Casimir bounds for Cu₁₀ as a 10-site fragment of the face-centred cubic lattice

All 10 sites are Cu²⁺ (s = 1/2). H = Σ J Sᵢ·Sⱼ over 16 bonds (model values, cm⁻¹):
J = 60 on 2–4, 2–7, 3–5, 3–8, 3–10, 4–7, 5–8, 5–10, 8–10
J = 30 on 1–4, 1–5, 2–9, 4–9, 6–7, 6–8, 7–9
Bound E₀, the lowest of its 1024 energies, by splitting H into solvable pieces.

Bounds are rounded outwards (lower ones down, upper ones up). Gaps, the slack and its shares come from the printed numbers.

If H is a sum of pieces, E₀ is at least the sum of their lowest eigenvalues. S(A) sums the spins on the sites A, so S(A)² = Σ s(s+1) + 2Σ Sᵢ·Sⱼ. Two such spins of sizes a and b, coupled to c (written a ⊗ b → c), have S(A)·S(B) = [c(c+1) − a(a+1) − b(b+1)]/2. Images are under the 4 symmetries generated by (1 6)(4 7)(5 8) and (3 10).

Minimizing each bond, E₀ ≥ −7×30×(1/2)×(1/2 + 1) − 9×60×(1/2)×(1/2 + 1) = −562.5. That would need S₄·S(1,2,7,9) = −4×0.75 = −3, below its minimum −1.5.

A star is a site with some of its neighbours. A linear program shares the couplings among stars:
  30 S₄·S(1,2,7,9) ≥ −30×(1/2)×(2 + 1) = −45; likewise S₇·S(2,4,6,9)
  30 S₅·S(1,3,8,10) ≥ −30×(1/2)×(2 + 1) = −45; likewise S₈·S(3,5,6,10)
  30 S₂·S(4,7,9) ≥ −30×(1/2)×(3/2 + 1) = −37.5
  30 S₃·S(5,8,10) ≥ −30×(1/2)×(3/2 + 1) = −37.5; likewise S₁₀·S(3,5,8)
Pairs in several pieces get their full J: 2×30 = 60 on 2–4, 3–5, 3–10, 4–7, 5–8 (and pairs equivalent by symmetry). So E₀ ≥ −2×45 − 2×45 − 37.5 − 2×37.5 = −292.5. No weights do better: ⟨Sᵢ·Sⱼ⟩ = −0.5 on 1–4, 1–5, 2–4, 2–7, 5–8, 6–7, 6–8; −0.25 on 2–9, 3–5, 3–8, 4–7, 4–9, 5–10, 7–9, 8–10; −0.75 on 3–10 obeys all such inequalities at this energy. But it makes S(3,5,8,10)² = 3 + 2×(−4×0.25 − 0.75 − 0.5) = −1.5, below its minimum 0.

Adding triangles and tetrahedra:
  15 S(2,4,7,9)² ≥ 0
  30 S(3,5,8,10)² ≥ 0
  30 S₁·S(4,5) ≥ −30×(1/2)×(1 + 1) = −30; likewise S₆·S(7,8)
  15 S(2,4,7)² ≥ 15×(1/2)×(3/2) = 11.25
Pairs in several pieces get their full J: 2×30 = 60 on 2–4, 4–7 (and pairs equivalent by symmetry). Subtract the squares' s(s+1) terms, 225×0.75 = 168.75. So E₀ ≥ −2×30 + 11.25 − 168.75 = −217.5. Bicliques such as S(2,4)·S(7,9) gain nothing.

S(A)², S(B)² and S(A)·S(B) commute, so mixed pieces are solvable too, bonded or not:
  (60/7) S(2,4)·S(1,7,9) + (75/7) S(2,4)² is least at 1 ⊗ 3/2 → 1/2: (60/7)×(−5/2) + (75/7)×2 = 0 [2 images]
  (120/7) S₄·S(1,2,7,9) + (15/7) S(1,2,7,9)² is least at 1/2 ⊗ 2 → 3/2: (120/7)×(−3/2) + (15/7)×6 = −90/7 [2 images]
  (30/7) S(4,7)·S(1,2,6) + (30/7) S(4,7)² is least at 1 ⊗ 3/2 → 1/2: (30/7)×(−5/2) + (30/7)×2 = −15/7
  30 S₅·S(1,3,8,10) + (15/4) S(1,3,8,10)² is least at 1/2 ⊗ 2 → 3/2: 30×(−3/2) + (15/4)×6 = −45/2 [2 images]
  −(15/2) S₁·S(3,8,10) + (45/4) S(3,8,10)² is least at 1/2 ⊗ 1/2 → 1: −(15/2)×(1/4) + (45/4)×(3/4) = 105/16 [2 images]
  −(30/7) S(1,6)·S(2,9) + (15/7) S(2,9)² is least at 1 ⊗ 1 → 2: −(30/7)×1 + (15/7)×2 = 0
  −(60/7) S₁·S(2,7) + (15/7) S(2,7)² is least at 1/2 ⊗ 1 → 3/2: −(60/7)×(1/2) + (15/7)×2 = 0 [2 images]
Pairs in several pieces get their full J: 60/7 + 30/7 − 30/7 − 60/7 = 0 on 1–2; 15/2 − 15/2 = 0 on 1–3, 1–8; 120/7 + 60/7 + 30/7 = 30 on 1–4, 4–9; 2×30/7 − 60/7 = 0 on 1–7; 30/7 − 30/7 = 0 on 1–9; 150/7 + 120/7 + 60/7 + 3×30/7 = 60 on 2–4; 2×60/7 + 3×30/7 = 30 on 2–9; 30 + 45/2 + 15/2 = 60 on 3–5; 2×45/2 + 2×15/2 = 60 on 3–10; 2×120/7 + 3×60/7 = 60 on 4–7; 2×30 = 60 on 5–8 (and pairs equivalent by symmetry). Subtract the squares' s(s+1) terms, (2505/14)×(3/4) = 7515/56. So E₀ ≥ −2×90/7 − 15/7 − 2×45/2 + 2×105/16 − 7515/56 = −2715/14.

Any state's mean energy bounds E₀ from above. A collinear state with 2…6 down frustrates 2–4, 3–5, 7–9, 8–10 and gives −6×15 − 6×7.5 + 7.5 + 3×15 = −82.5. In a coupled state Sᵢ acts as gᵢS(A) (projection theorem), with g = 1 at first. Joining A to B adds the energy K times the product S(A)·S(B), where K = Σ J gᵢgⱼ over the bonds between them:
  Align S(1,8) to 1: g = 1/2.
  Align S(4,9) to 1: g = 1/2, inner bonds 30×0.25 = 7.5.
  S₂ with S(4,9), 1/2 ⊗ 1 → 1/2: product (0.75 − 0.75 − 2)/2 = −1, K = 60×(1/2) + 30×(1/2) = 45, energy −45; g scales by (0.75 − 1)/0.75 = −1/3 and 4/3.
  S(2,4,9) with S₆, 1/2 ⊗ 1/2 → 1: product (2 − 0.75 − 0.75)/2 = 0.25, K = 0, energy 0; g scales by 1/2 and 1/2.
  S(1,8) with S₅, 1 ⊗ 1/2 → 1/2: product (0.75 − 2 − 0.75)/2 = −1, K = 30×(1/2) + 60×(1/2) = 45, energy −45; g scales by (2 − 1)/0.75 = 4/3 and −1/3.
  S(1,5,8) with S₇, 1/2 ⊗ 1/2 → 1: product (2 − 0.75 − 0.75)/2 = 0.25, K = 0, energy 0; g scales by 1/2 and 1/2.
  S₃ with S₁₀, 1/2 ⊗ 1/2 → 0: product (0 − 0.75 − 0.75)/2 = −0.75, K = 60, energy −45.
  S(1,5,7,8) with S(2,4,6,9), 1 ⊗ 1 → 0: product (0 − 2 − 2)/2 = −2, K = 30×(1/3)×(1/3) + 60×(−1/6)×(1/2) + 60×(1/3)×(1/2) + 30×(1/2)×(1/2) + 2×30×(1/3)×(1/2) = 155/6, energy −155/3.
So E₀ ≤ 7.5 − 3×45 − 155/3 = −1075/6, with S = 0.

method | certified E₀ | relative gap to −184.74
16 bonds | ≥ −562.50 | 204%
+ 62 stars | ≥ −292.50 | 58%
+ 10 triangles and tetrahedra | ≥ −217.50 | 18%
+ 6 bicliques | ≥ −217.50 | 18%
12 pieces as above | ≥ −193.93 | 5.0%
best mixed pieces found (0.6 s) | ≥ −193.27 | 4.6%
SDP, ⟨O†O⟩ ≥ 0 for O linear in the spins (22 moments, <0.1 s) | ≥ −253.13 | 37%
SDP, O quadratic (252 moments, 0.1 s) | ≥ −185.28 | 0.29%
collinear | ≤ −82.50 | 55%
coupled | ≤ −179.16 | 3.0%
diagonalization (blocks ≤ 90, <0.1 s) | −184.75 to −184.74 | 0

Uncertified ⟨Sᵢ·Sⱼ⟩, averaged over images, in the ground state (coupled state in brackets): −0.426 (−0.361) on 1–4, −0.354 (−0.417) on 1–5, −0.065 (−0.167) on 2–4, −0.719 (−0.500) on 2–9, 0.000 (0.000) on 3–5, −0.750 (−0.750) on 3–10, −0.513 (−0.333) on 4–7, 0.049 (−0.042) on 4–9, −0.596 (−0.500) on 5–8. The last split's slack, −184.74 + 193.93 = 9.19, divides among its pieces by how far their means in that state (from unrounded correlations) exceed their minima:
piece | mean | minimum | share with images
30 S₅·S(1,3,8,10) + 3.75 S(1,3,8,10)² | −21.31 | −22.5 | 26%
(30/7) S(4,7)·S(1,2,6) + (30/7) S(4,7)² | −0.35 | −15/7 | 20%
(60/7) S(2,4)·S(1,7,9) + (75/7) S(2,4)² | 0.73 | 0 | 16%
−(60/7) S₁·S(2,7) + (15/7) S(2,7)² | 0.72 | 0 | 16%
(120/7) S₄·S(1,2,7,9) + (15/7) S(1,2,7,9)² | −12.24 | −90/7 | 13%
−7.5 S₁·S(3,8,10) + 11.25 S(3,8,10)² | 6.87 | 6.5625 | 7%
−(30/7) S(1,6)·S(2,9) + (15/7) S(2,9)² | 0.26 | 0 | 3%
Rounding makes the shares total 101%.

Diagonalization finds S = 0 for the ground state. It puts other total spins, led by 1, above −177.43, so at least 7.31 cm⁻¹ higher.